Lower bounds from smaller clusters, for d π⁺ d̄ π⁻

Four point charges move in continuous three-dimensional space, with H = Σ pᵢ²/2mᵢ + Σᵢ<ⱼ qᵢqⱼ/rᵢⱼ and ħ = 1. Particles 1 to 4 are d, d̄, π⁺, π⁻, with charges +1, −1, +1, −1 and masses 17.75, 17.75, 1.321, 1.321 in muon masses, so that energies are in muonic hartree. Only Coulomb forces act, and nothing decays. E is the bottom of the spectrum, at zero total momentum. Labels such as 12 name groups of particles. Bound E by splitting H.

Bounds are rounded outwards (lower ones down, upper ones up), with the hydrogen molecules' inverse masses and each ν in the sums over pairs rounded down. Gaps, and percentages of them, come from the printed numbers.

If H is split into pieces, E is at least the sum of their ground energies. An attraction −g/r with kinetic energy νk²/2, where the momentum k is conjugate to the separation, has the ground energy −g²/(2ν). An isolated pair has ν = 1/mᵢ + 1/mⱼ:
attracting pairs | g | ν | energy alone
12 | 1 | 1/17.75 + 1/17.75 | −4.438
14, 23 | 1 | 1/17.75 + 1/1.321 | −0.6147
34 | 1 | 1/1.321 + 1/1.321 | −0.3303

Drop the repulsions (13, 24) and divide each particle's kinetic energy equally among its attractions. Rounded down, the pairs get ν₁₂ = 0.05633; ν₁₄ = ν₂₃ = 0.4066; ν₃₄ = 0.7570, so E ≥ −½[1/0.05633 + 2 × 1/0.4066 + 1/0.7570] ≥ −11.997. Better, particle 1 gives all to 12; 2 gives all to 12; 3 gives 0.67 to 23 and 0.33 to 34; 4 gives 0.67 to 14 and 0.33 to 34. Then ν₁₂ = 0.1126; ν₁₄ = ν₂₃ = 0.5071; ν₃₄ = 0.4996, and E ≥ −½[1/0.1126 + 2 × 1/0.5071 + 1/0.4996] ≥ −7.414.

At zero total momentum p₁ can be eliminated, and any combination Σcₙpₙ with cⱼ − cᵢ = 1 (and c₁ = 0) is conjugate to the separation of i and j. A semidefinite program picks
k₁₂ = p₂ + 0.559p₃ + 0.441p₄, ν₁₂ = 0.1122
k₁₄ = 0.016p₂ + 0.193p₃ + p₄, ν₁₄ = 0.586
k₂₃ = −0.016p₂ + 0.984p₃ + 0.177p₄, ν₂₃ = 0.586
k₃₄ = −0.003p₂ − 0.501p₃ + 0.499p₄, ν₃₄ = 0.746
To three decimals, Σνk² is 0.113p₂² + 0.812p₃² + 0.812p₄² + 0.113p₂·p₃ + 0.112p₂·p₄ + 0.113p₃·p₄, and twice the kinetic energy is 0.113p₂² + 0.813p₃² + 0.813p₄² + 0.113p₂·p₃ + 0.113p₂·p₄ + 0.113p₃·p₄. Unrounded, the latter minus the former is positive semidefinite. So E ≥ −½[1/0.1122 + 2 × 1/0.586 + 1/0.746] ≥ −6.834.

A triple can also keep part of a repulsion. Each takes a positive part of the kinetic form, which fixes its three ν (rounded here, with their shares of the isolated values; the rest of each is spent in triples that lack that pair). Its energy is at least inf (hφ)/φ for its Hamiltonian h and any φ > 0 (Barta). Here log φ is a polynomial of 255 terms in compactified distances, and Bernstein expansions verify the infimum. With optimized shares:
124 (and likewise 123): potential −0.5/r₁₂ − 0.88/r₁₄ + 0.87/r₂₄, with ν₁₂ = 0.05634 (50%), ν₁₄ = 0.20489 (25%), ν₂₄ = 0.13051 (16%). Its pair 12 alone would have −2.219, and the triple is above −2.2235.
234 (and likewise 134): potential −0.12/r₂₃ − 0.5/r₃₄ + 0.13/r₂₄, with ν₂₃ = 0.3201 (39%), ν₃₄ = 0.7570 (50%), ν₂₄ = 0.1579 (19%). Its pair 34 alone would have −0.1651, and the triple is above −0.1654.
So E ≥ −2 × 2.2235 − 2 × 0.1654 ≥ −4.778.

Alternatively, keep all six forces. At each distance R of its nuclei, a hydrogen molecule's electrons lie above the clamped curve W(R), which includes 1/R and is bounded below separately. Let −ε(s) be the resulting lower bound on the nuclear motion sk²/2 + W, so that ε(0) = 1.1746. Let 2 and 4 play the molecule's electrons, with an inverse mass of at least a = 0.05633, and keep only the relative motion of 1 and 3, whose inverse masses, rounded down, add up to ν = 0.81333. Scaling gives s = ν/a ≥ 14, and E ≥ −ε/a = −1.0118/0.05633 ≥ −17.963. Better, give a share θ of the whole potential to this molecule, with a = 0.05633, and the rest to a second, of opposite charges, in which 1 and 3 play the electrons, with inverse mass b = 0.05633. What is left lets the nuclei vibrate with s = (0.81333 − 2b)/a ≥ 12 and (0.81333 − 2a)/b ≥ 12. So E ≥ −1.0118θ²/a − 1.0118(1 − θ)²/b, whose maximum, near θ = 0.500, is at least −8.982. The value ε = 1.0118 isn't set by the well, but is all that is proved about W beyond R = 170.

From above, the separately calculated fragments 12 + 34 give E ≤ −4.767, which 200 correlated Gaussians don't improve. Relative to that energy:
pieces | E ≥ | gap | seconds
pairs, equal shares | −11.997 | 152% | –
pairs, tuned shares | −7.414 | 56% | –
pairs, mixed momenta | −6.834 | 43% | 0.02
triples | −4.778 | 0.23% | 31
one hydrogen molecule | −17.963 | 277% | –
two hydrogen molecules | −8.982 | 88% | –
Thus −4.778 ≤ E ≤ −4.767, from the row for triples. Triples close 99% of the gap that pairs leave.

The rest is uncertified. The triples' own trial energies add up to −4.768, so up to about 91% of their gap comes from bounding them, and the rest from the splitting. With the repulsions dropped, the best triples would give about −6.74. The last column is the loss, relative to |E|, of the best splitting without that triple and its copies.
triple | loss without it
124 (×2) | 20%
234 (×2) | under 0.5%